Exactly solvable pieces for the spin-1 Heisenberg model on the bilayer maple-leaf lattice, J = (2/3, 1, 1/3, 1)

Spins 1 sit on the infinite bilayer maple-leaf lattice. Its 2D cell has twelve sites (A1 to A12), and A10(0,−1) is A10 shifted by (0,−1) cells. Each cell's 36 bonds form four symmetry classes:
class 1, J₁ = 2/3: A1–A2, A1–A4, A2–A4, A3–A5, A3–A10, A5–A10, A6–A9, A6–A12, A7–A8, A7–A11, A8–A11, A9–A12 (in a layer, making triangles)
class 2, J₂ = 1: A1–A10(0,−1), A2–A5(1,0), A3–A4, A6–A11, A7–A9(−1,0), A8–A12(0,1) (in a layer, making dimers)
class 3, J₃ = 1/3: A1–A3(0,−1), A1–A5(1,0), A2–A3, A2–A10(1,0), A4–A5, A4–A10(0,−1), A6–A7, A6–A8(0,−1), A7–A12(−1,0), A8–A9(−1,0), A9–A11, A11–A12(0,1) (in a layer, making hexagons)
class 4, J₄ = 1: A1–A12, A2–A9, A3–A11, A4–A6, A5–A7, A8–A10 (rungs, making dimers)
H = Σ J Sᵢ·Sⱼ counts each bond once, with ħ = 1. Bound the ground-state energy per site, e.

Decimal bounds are rounded outwards (lower ones down, upper ones up). Gaps and percentages come from the printed numbers.

Let cₖ be the mean of ⟨S·S⟩ over class k. The classes have 1, 1/2, 1 and 1/2 bonds per site, so e = (2/3)c₁ + (1/2)c₂ + (1/3)c₃ + (1/2)c₄. An operator inequality on a small piece, averaged over its symmetry copies, constrains c₁, c₂, c₃ and c₄ in any state. Minimizing e under such constraints gives a lower bound. A piece's sites are numbered as listed, and a sum of spins shares its letter with its quantum number.

Single bonds allow −2 ≤ c₁, c₂, c₃, c₄ ≤ 1, so e ≥ −4, with the optimum c = (−2, −2, −2, −2).

Stars.
(a) On the four-arm star {A1, A2, A4, A12, A10(0,−1)}, K = S₂+S₃+S₄+S₅ and T = S₁+K give S₁·K = (1/2)T(T+1) − (1/2)K(K+1) − 1, with minimum −5 at (K, T) = (4, 3) (next −4 at (3, 2), then −3 at (2, 1)). Its bonds 1–2, 1–3 (class 1), 1–5 (class 2) and 1–4 (class 4) give 2c₁ + c₂ + c₄ ≥ −5, which the last optimum's −8 violates.
(b) The four-arm star {A1, A12, A3(0,−1), A5(1,0), A10(0,−1)} has the levels of (a). Its bonds 1–5 (class 2), 1–3, 1–4 (class 3) and 1–2 (class 4) give c₂ + 2c₃ + c₄ ≥ −5, which the last optimum's −8 violates.
By (a) and (b), e = (1/3)(2c₁ + c₂ + c₄) + (1/6)(c₂ + 2c₃ + c₄) ≥ −5/3 − 5/6 = −5/2, now at c = (−1, −2, −1, −1).

Simplices gain nothing, as c = (−1, −1, −1, −2) has the same energy and satisfies the earlier ones and both inequalities kept for these pieces: c₁ + c₂ + c₃ ≥ −3, from equal weights on the triangle {A1, A4, A10(0,−1)}; and 3c₁ ≥ −3, from equal weights on the triangle {A1, A2, A4}.

Complete multipartite pieces gain nothing, as c = (−1, −1, −1, −2) still satisfies all 5 inequalities kept for these pieces, which aren't listed here.

Pieces with weighted inner bonds.
(c) On the tailed triangle {A1, A12, A4, A10(0,−1)}, K = S₃+S₄, L = S₂+K and T = S₁+L give 2S₁·L + S₃·S₄ = T(T+1) − L(L+1) + (1/2)K(K+1) − 4, with minimum −7 at (K, L, T) = (1, 2, 1) and (2, 3, 2) (next −6 at (0, 1, 0)). Its bonds 1–3 (class 1), 1–4 (class 2), 3–4 (class 3) and 1–2 (class 4), counted with their weights, give 2c₁ + 2c₂ + c₃ + 2c₄ ≥ −7, which the last optimum's −9 violates.
(d) The tailed triangle {A1, A12, A3(0,−1), A10(0,−1)} has the levels of (c). Its bonds 3–4 (class 1), 1–4 (class 2), 1–3 (class 3) and 1–2 (class 4), counted with their weights, give c₁ + 2c₂ + 2c₃ + 2c₄ ≥ −7, which the last optimum's −9 violates.
(e) On the 5-site piece {A1, A12, A4, A2, A10(0,−1)}, K = S₄+S₅, L = S₃+K, M = S₂+L and T = S₁+M give 2S₁·M + S₃·K = T(T+1) − M(M+1) + (1/2)L(L+1) − (1/2)K(K+1) − 3, with minimum −9 at (K, L, M, T) = (2, 1, 2, 1) and (2, 2, 3, 2) (next −8 at (2, 3, 4, 3)). Its bonds 1–3, 1–4, 3–4 (class 1), 1–5 (class 2), 3–5 (class 3) and 1–2 (class 4), counted with their weights, give 5c₁ + 2c₂ + c₃ + 2c₄ ≥ −9, which the last optimum's −12 violates.
By (c), (d) and (e), e = (1/12)(2c₁ + 2c₂ + c₃ + 2c₄) + (1/12)(c₁ + 2c₂ + 2c₃ + 2c₄) + (1/12)(5c₁ + 2c₂ + c₃ + 2c₄) ≥ −7/12 − 7/12 − 3/4 = −23/12, now at c = (−2/3, −1, −2/3, −3/2).

Trial states give upper bounds.
Point the spins in a plane, with A1 at 0°, A2 at 120°, A3 at 15°, A4 at 240°, A5 at 135°, A6 at 60°, A7 at 315°, A8 at 75°, A9 at 300°, A10 at 255°, A11 at 195°, A12 at 180°, and turn them by 120° and 120° per cell along the two axes. Then c₁ = cos 120°, c₂ = cos 135°, c₃ = cos 105° and c₄ = cos 180°, so e ≤ −1.2731.
Put A4, A5, A9, A10, A11 and A12 down and A1, A2, A3, A6, A7 and A8 up in every cell. Then 8 of 12, 6 of 6, 4 of 12 and 6 of 6 bonds are antiparallel, so c = (−1/3, −1, 1/3, −1) and e ≤ −10/9 < −1.1111.
On each antiparallel bond of class 1, 2 or 4, with i up and j down, now apply exp(−2iθ SˣᵢSʸⱼ), and write s = sin θ, u = cos θ. These gates commute, and a partner of spin S shortens a site's mean spin by u^(2S). Summing 2S over a site's partners gives m = 6 (A1, A2, A5, A7, A8, A9, A10, A12) and 8 (A3, A4, A6, A11). With g = uᵐ⁻¹, a gated bond's ⟨S·S⟩ is multiplied by gᵢgⱼ + s(gᵢ + gⱼ), and any other's by u^(2S) for each partner that its ends don't share:
  c₁ = (1/3)u⁸ − (2/3)u¹² − (2/3)su⁵ − (2/3)su⁷
  c₂ = −(2/3)u¹⁰ − (1/3)u¹⁴ − (4/3)su⁵ − (2/3)su⁷
  c₃ = (2/3)u¹⁰ − (1/3)u¹²
  c₄ = −(2/3)u¹⁰ − (1/3)u¹⁴ − (4/3)su⁵ − (2/3)su⁷
At s = 0.18, c ≈ (−0.4724, −1.1581, 0.2919, −1.1581) and e ≤ −1.3757.
Or isolate the squares {A1, A8(0,−1), A12, A10(0,−1)}, {A2, A7(1,0), A9, A5(1,0)} and {A3, A6, A4, A11}, repeated in every cell. Rotation-averaged ground states make all other bonds vanish. On {A1, A8(0,−1), A12, A10(0,−1)}, K = S₁+S₂, L = S₃+S₄ and T = K+L give K·L = (1/2)T(T+1) − (1/2)L(L+1) − (1/2)K(K+1), with minimum −6 at (K, L, T) = (2, 2, 0). So e ≤ (−3 × 6)/12 = −3/2 = −1.5.

Each row keeps the pieces above it, except in the last column. Gaps run from the exact fractions above to the −3/2 of the product of pieces, relative to its magnitude.
pieces added | inequalities kept for these pieces (the strongest for each left side) | e ≥ | gap | e ≥ from these and single bonds
single bonds | 8 | −4.0000 | 167% | −4.0000
stars | 28 | −2.5000 | 67% | −2.5000
simplices | 2 | −2.5000 | 67% | −2.6667
complete multipartite pieces | 5 | −2.5000 | 67% | −3.0000
pieces with weighted inner bonds | 200 | −1.9167 | 28% | −1.9167
The last column also rests on:
  2c₁ + c₂ + c₃ ≥ −6, from equal weights on the square {A1, A2, A4, A5(1,0)} (opposite corners first)
  2c₁ + 2c₄ ≥ −6, from equal weights on the square {A1, A6, A4, A12} (opposite corners first)
  2c₃ + 2c₄ ≥ −6, from equal weights on the square {A1, A7(1,0), A12, A5(1,0)} (opposite corners first)
  2c₂ + 2c₄ ≥ −6, from equal weights on the square {A1, A8(0,−1), A12, A10(0,−1)} (opposite corners first)
  for simplices, e = (1/6)c₂ + (1/2)c₄ + (1/3)(c₁ + c₂ + c₃) + (1/9)(3c₁) ≥ −1/3 − 1 − 1 − 1/3 = −8/3
  for complete multipartite pieces, e = (1/4)(2c₁ + c₂ + c₃) + (1/12)(2c₁ + 2c₄) + (1/24)(2c₃ + 2c₄) + (1/8)(2c₂ + 2c₄) ≥ −3/2 − 1/2 − 1/4 − 3/4 = −3
Of the inequalities kept in all rows together, 224 aren't printed above, as no bound in the table needs them.

So −1.9167 ≤ e ≤ −1.5000. With e ≤ −3/2, single bonds and the lettered inequalities force −1.572 ≤ c₁ ≤ 0.667.